Rydberg blockade on a 22-site patch of the kagome lattice, at detuning Δ = 1

22 atoms sit on a triangular grid of spacing 1 (dots are empty):
 .   .   .   .   1   2
   .   3   .   4   .
 5   6   7   8   9  10
  11   .  12   .  13
14  15  16  17  18  19
   .  20   .  21   .
 .  22   .   .   .   .
A radius of 1.9 blockades 59 pairs. No such pair may be doubly excited. In units of half the Rabi frequency, H = −Σ σˣᵢ − Δk on the allowed configurations, where k counts excited atoms and Δ = 1. Bound the lowest energy E₀.

Bounds, including those on Hψ/ψ, ⟨k⟩ and the cliques' levels, are rounded outwards (lower ones down, upper ones up). Widths come from the printed bounds.

Keeping the blockade only inside the cliques {1,2,4}, {3,5,6}, {7,8,12}, {9,10,13}, {11,14,15}, {16,17,20}, {18,19,21}, {22} enlarges the space, which can only lower the energy. Each clique is then a superatom whose drive grows as √size, with lowest level −(1 + √(1 + 4×3))/2 > −2.303 and −(1 + √(1 + 4×1))/2 > −1.619, so E₀ ≥ −7×2.303 − 1.619 = −17.74.

Off-diagonal elements are ≤ 0, so E₀ ≥ min Hψ/ψ for any ψ > 0 (Barta). The N(k) configurations with k excitations leave at most F(k) atoms free to be excited. Take ψ = 0.81ᵏ. Then Hψ/ψ (last column) is lowest for an excited set that leaves the most free:
k | N | such a set | its free atoms | F | −k/0.81 − k − 0.81F ≥
0 | 1 | {} | {1…22} | 22 | −17.82
1 | 22 | {22} | {1…14,16,17,18,19,21} | 19 | −17.63
2 | 172 | {14,22} | {1,2,3,4,6…10,12,13,16,17,18,19,21} | 16 | −17.43
3 | 606 | {1,10,22} | {3,5,6,7,8,11,12,14,16,17,18,21} | 12 | −16.43
4 | 1014 | {1,10,14,22} | {3,6,7,8,12,16,17,18,21} | 9 | −16.23
5 | 789 | {2,9,17,19,22} | {3,5,6,7,11,14} | 6 | −16.04
6 | 269 | {1,6,8,10,14,22} | {16,18,21} | 3 | −15.84
7 | 34 | {1,6,8,10,14,16,18} | {22} | 1 | −16.46
8 | 1 | {1,6,8,10,14,16,18,22} | {} | 0 | −17.88
So this ψ gives E₀ ≥ −17.88. From above, ψ = 0.8ᵏ weights the rows by N×0.64ᵏ ≈ 1, 14.1, 70.5, 159, 170, 84.7, 18.5, 1.50, 0.0281. The unrounded weights give ⟨k⟩ ≥ 3.576, so E₀ ≤ −(1 + 2/0.8)⟨k⟩ ≤ −12.51.

Now let ψ be any function of k. Barta gives E₀ ≥ −16.22 if every ratio r(k) = ψ(k+1)/ψ(k) has F(k)r(k) ≤ 16.22 − k − k/r(k−1). Rounding each down:
  r(0) = 16.22/22 → 0.737
  r(1) = (16.22 − 1 − 1/0.737)/19 → 0.729
  r(2) = (16.22 − 2 − 2/0.729)/16 → 0.717
  r(3) = (16.22 − 3 − 3/0.717)/12 → 0.752
  r(4) = (16.22 − 4 − 4/0.752)/9 → 0.766
  r(5) = (16.22 − 5 − 5/0.766)/6 → 0.782
  r(6) = (16.22 − 6 − 6/0.782)/3 → 0.849
  r(7) = (16.22 − 7 − 7/0.849)/1 → 0.975
and finally 16.22 − 8 − 8/0.975 ≈ 0.015 ≥ 0. This is a tridiagonal eigenproblem with squared off-diagonals (k+1)F(k) = 22, 38, 48, 48, 45, 36, 21, 8. Rayleigh's upper bound replaces F(k) by its mean (k+1)N(k+1)/N(k), giving 22, 2²×172/22 ≈ 31.3, 3²×606/172 ≈ 31.7, 4²×1014/606 ≈ 26.8, 5²×789/1014 ≈ 19.5, 6²×269/789 ≈ 12.3, 7²×34/269 ≈ 6.19, 8²×1/34 ≈ 1.88.

Barta's and Rayleigh's bounds, each optimized separately, with parameters counted after symmetry and widths relative to the 5.3287 that driving provably gains below −8:
  ψ(k), from the two tridiagonal eigenvalues (8 parameters): [−16.2157, −12.6195], 67%
  a factor per excited atom (22 parameters): [−16.9680, −13.2261], 70%
  × a function of k (29 parameters): [−15.5573, −13.2398], 43%
  × a factor per free atom (50 parameters, 0.5 s): [−14.0370, −13.2929], 14%
  eigenvector (all 2908 configurations): [−13.3288, −13.3287]

Elsewhere ψ(k) gives [−4.73, −4.25] at Δ = −4, [−12.27, −9.61] at Δ = 0, [−21.27, −17.50] at Δ = 2 and [−160.41, −160.09] at Δ = 20. For large Δ the ends approach −8Δ − 8/Δ and −8Δ − 1.88/Δ.